10 repelling beads joined by 12 springs

Classical beads a to j move in three dimensions. Each of the springs ab, ah, bc, bj, cd, de, dj, ef, fg, fi, gh, hi has the energy r²/2, and each of the 45 pairs of beads adds 1/r, r being their distance. Springs can cross. Enclose the lowest energy E₀.

Bounds are rounded outwards (lower ones down, upper ones up), the best c down, and energies in other dimensions up. Unless stated otherwise, gaps come from the printed bounds.

For any w > 0, 1/r ≥ m(w) − wr²/2 with m = (3/2)w^(1/3), and equality at w = 1/r³. Giving each pair a weight w leaves Σ m(w) plus a quadratic form in the positions, with the matrix Ω = L − L(w), where L is the springs' graph Laplacian and L(w) that of the weights. So Ω ⪰ 0 proves E₀ ≥ Σ m(w).

Equal weights. The degrees are 2, 3, 2, 3, 2, 3, 2, 3, 2, 2, and det(λ − L) = λ(λ − 1)(λ − 2)³(λ − 3)(λ − 4)(λ − 5)(λ² − 5λ + 2). Its lowest nonzero root, 0.4384, must cover the eigenvalue 10w of L(w), so w = 0.04384 and E₀ ≥ 23.80.

Paths. There are 12, 14, 12, 7 pairs at graph distances D = 1, 2, 3, 4. Try w = c/D³. By Cauchy–Schwarz a pair's r² is at most D times the sum of r² along a shortest path, so it loads each spring there by c/D², shared equally among such paths. The loads, divided by c, are
ab ah de ef: 1 + 3/4 + 5/9 + (7/2)/16 = 2.5243
bc bj cd dj fg fi gh hi: 1 + 2/4 + 2/9 + (7/4)/16 = 1.8316
Loads up to 1 keep Ω ⪰ 0, so c ≈ 0.3961. The unrounded c gives m ≈ 1.1017, 0.5508, 0.3672, 0.2754 and E₀ ≥ 27.26. Testing Ω directly allows c = 0.4876, for 29.22.

Free weights. E is convex in the Gram matrix of the beads, so its minimum in 9 dimensions is easy to find, and its unrounded distances give the best w, here rounded down.
pairs | D | r | w | m | r in 3D
ab ah de ef | 1 | 1.482 | 0.307 | 1.01190 | 1.48
bc bj cd dj fg fi gh hi | 1 | 1.252 | 0.509 | 1.19765 | 1.25
ac ag ai aj ce eg ei ej | 2 | 2.489 | 0.0648 | 0.60249 | 2.49
bd fh | 2 | 1.798 | 0.172 | 0.83419 | 1.80
bh df | 2 | 2.771 | 0.047 | 0.54132 | 2.77
cj gi | 2 | 1.373 | 0.386 | 1.09216 | 1.37
ad af be eh | 3 | 2.705 | 0.0505 | 0.55444 | 2.70
bg bi cf ch dg di fj hj | 3 | 3.496 | 0.0234 | 0.42904 | 3.50
ae | 4 | 2.848 | 0.0432 | 0.52632 | 2.85
bf dh | 4 | 3.303 | 0.0277 | 0.45386 | 3.30
cg ci gj ij | 4 | 3.966 | 0.016 | 0.37798 | 3.85–4.08
Ω has the diagonal 0.983, 1.331, 0.388, 1.331, 0.983, 1.331, 0.388, 1.331, 0.388, 0.388, and exact elimination finds only the positive pivots 0.983, 0.842, 0.148, 0.277, 0.192, 0.05, 0.002, 0.003, 0.0004. So E₀ ≥ 31.9801. Weights of 14 digits (<0.01 s) give 31.9879, and with the best of 150 descents in 3D,
31.9879 ≤ E₀ ≤ 31.9894.

Relative to the upper bound, the gap is 26% with equal weights, 15% with paths, 8.7% with the best c and 0.0047% with free weights. The relaxed optimum spans 4 dimensions (numerically), with Σx² = 22.5, 7.29, 0.942, 0.942 along its principal axes. The trial has Σx² = 22.5, 7.29, 1.88. Of the gap, from unrounded values, under 0.1% is the quadratic form Ω, and the tangents lose over 99.9%, led by the row of cg (99.7%). The best energies found in 1D (40.1090) and in 2D (32.7172) obey the same bound.